Ising network of six spins with a mode that stretches one bond and shortens another

With Pauli matrices X, Y, Z, and no cut-off on the quanta, whose energy is the unit,
H = h + a†a + gV(a + a†), g = 0.6,
h = X₁ + X₂ + X₃ + X₄ + X₅ + X₆ + Z₁Z₂ + Z₁Z₅ + Z₂Z₃ + Z₂Z₄ + Z₂Z₅ + Z₂Z₆ + Z₃Z₄ + Z₄Z₅ + Z₄Z₆ + Z₅Z₆,
V = −Z₁Z₅ + Z₄Z₅.
Enclose the lowest energy E.

Bounds are rounded outwards (lower ones down, upper ones up). Gaps come from the printed numbers.

h has the lowest level −7.524. With |A|² = A†A, dropping |a + gV|² leaves h − 0.36V² ≥ −8.329, where
V² = 2 − 2Z₁Z₄.
The bound ignores the commutators
C = [h, V] = 2i(Y₁Z₅ + Z₁Y₅ − Y₄Z₅ − Z₄Y₅),
D = [V, C] = −4(X₁ + X₄) − 8X₅ + 8Z₁Z₄X₅,
C†C = 16 − 8(Y₁Y₄ + Z₁Z₄ − X₁X₅ − X₄X₅).

Eigenstates have ⟨[H, Va]⟩ = ⟨(C − V)a − gV²⟩ = 0. Adding cg times this and its adjoint turns the square into |a + g(1 − c)V − gcC|², and leaves h − g²[(1 + c²)V² − c(1 − c)D + c²C†C]. Its lowest level, a lower bound on E for any c, is at least −8.079 at c = 0.05, −7.921 at 0.1, −7.854 at 0.15, −7.876 at 0.2 and −7.983 at 0.25 (near the best of eleven values tried, 20 ms in all). For c = 0.15 the operator is
h − 0.3681V² + 0.0459D − 0.0081C†C = −0.8658 + 0.8164(X₁ + X₄) + X₂ + X₃ + X₆ + 0.6328X₅ + Z₁Z₂ + Z₁Z₅ + Z₂Z₃ + Z₂Z₄ + Z₂Z₅ + Z₂Z₆ + Z₃Z₄ + Z₄Z₅ + Z₄Z₆ + Z₅Z₆ + 0.0648(Y₁Y₄ − X₁X₅ − X₄X₅) + 0.801Z₁Z₄ + 0.3672Z₁Z₄X₅.

The adiabatic bound works with the coordinate q = (a + a†)/2 instead. The zero-point energy of an oscillator of frequency κ gives a†a ≥ (1 − κ²)q² − (1 − κ)/2, and what is left can be minimized at each q. The lowest level of h + 1.2qV is concave in q, so it lies above its chords, and its slope is at most 2.4 in size. At q = −1.4, −1.2, …, 1.4 it is at least −9.017, −8.654, −8.327, −8.047, −7.823, −7.662, −7.563, −7.524, −7.543, −7.623, −7.768, −7.979, −8.25, −8.573, −8.934. With κ = 0.45 the worst piece is −7.151 + 1.12q + 0.7975q² − 0.275, at q ≈ −0.702, so E ≥ −7.820. A finer and wider grid gives −7.812 at κ = 0.45, and a coherent state at q = −0.1 gives E ≤ −7.525.

Ritz gives −7.667 with 1 quantum, −7.703 with 2, −7.71908 with 4 and −7.7200333 with 8. From below, E ≥ x if every 64×64 pivot Fₙ = h + n − x − (n + 1)g²VFₙ₊₁⁻¹V is positive, where a completed square shows Fₙ ≥ n/2 for large n. With that and Ritz at 19 quanta, E is in [−7.7200341, −7.7200340] (0.1 s). Relative to the shift from h's level (≈ 0.196) the gaps are 311% (square), 68% (commutator) and 47% (adiabatic).

uncertified means | h | V² | D | C†C
lowest level at c = 0 | −7.36 | 2.70 | 16.56 | 29.45
at c = 0.15 | −7.44 | 2.38 | 15.29 | 29.17
Ritz state, with ⟨a†a⟩ ≈ 0.15 | −7.28 | 2.21 | 12.84 | 28.65

As g varies, with the lower bounds on the left:
g | square | commutator (c) | adiabatic (κ) | E | coherent state
0.15 | −7.564 | −7.541 (0.15) | −7.542 (0.97) | [−7.533, −7.532] | −7.523
0.3 | −7.693 | −7.593 (0.15) | −7.588 (0.88) | [−7.561, −7.560] | −7.523
0.45 | −7.935 | −7.691 (0.15) | −7.677 (0.75) | [−7.617, −7.616] | −7.524
0.6 | −8.329 | −7.854 (0.15) | −7.812 (0.45) | [−7.721, −7.720] | −7.525
0.9 | −9.726 | −8.734 (0.1) | −9.039 (0.1) | [−8.608, −8.607] | −8.559
1.2 | −12.005 | −11.019 (0.05) | −11.399 (0.05) | [−10.920, −10.919] | −10.907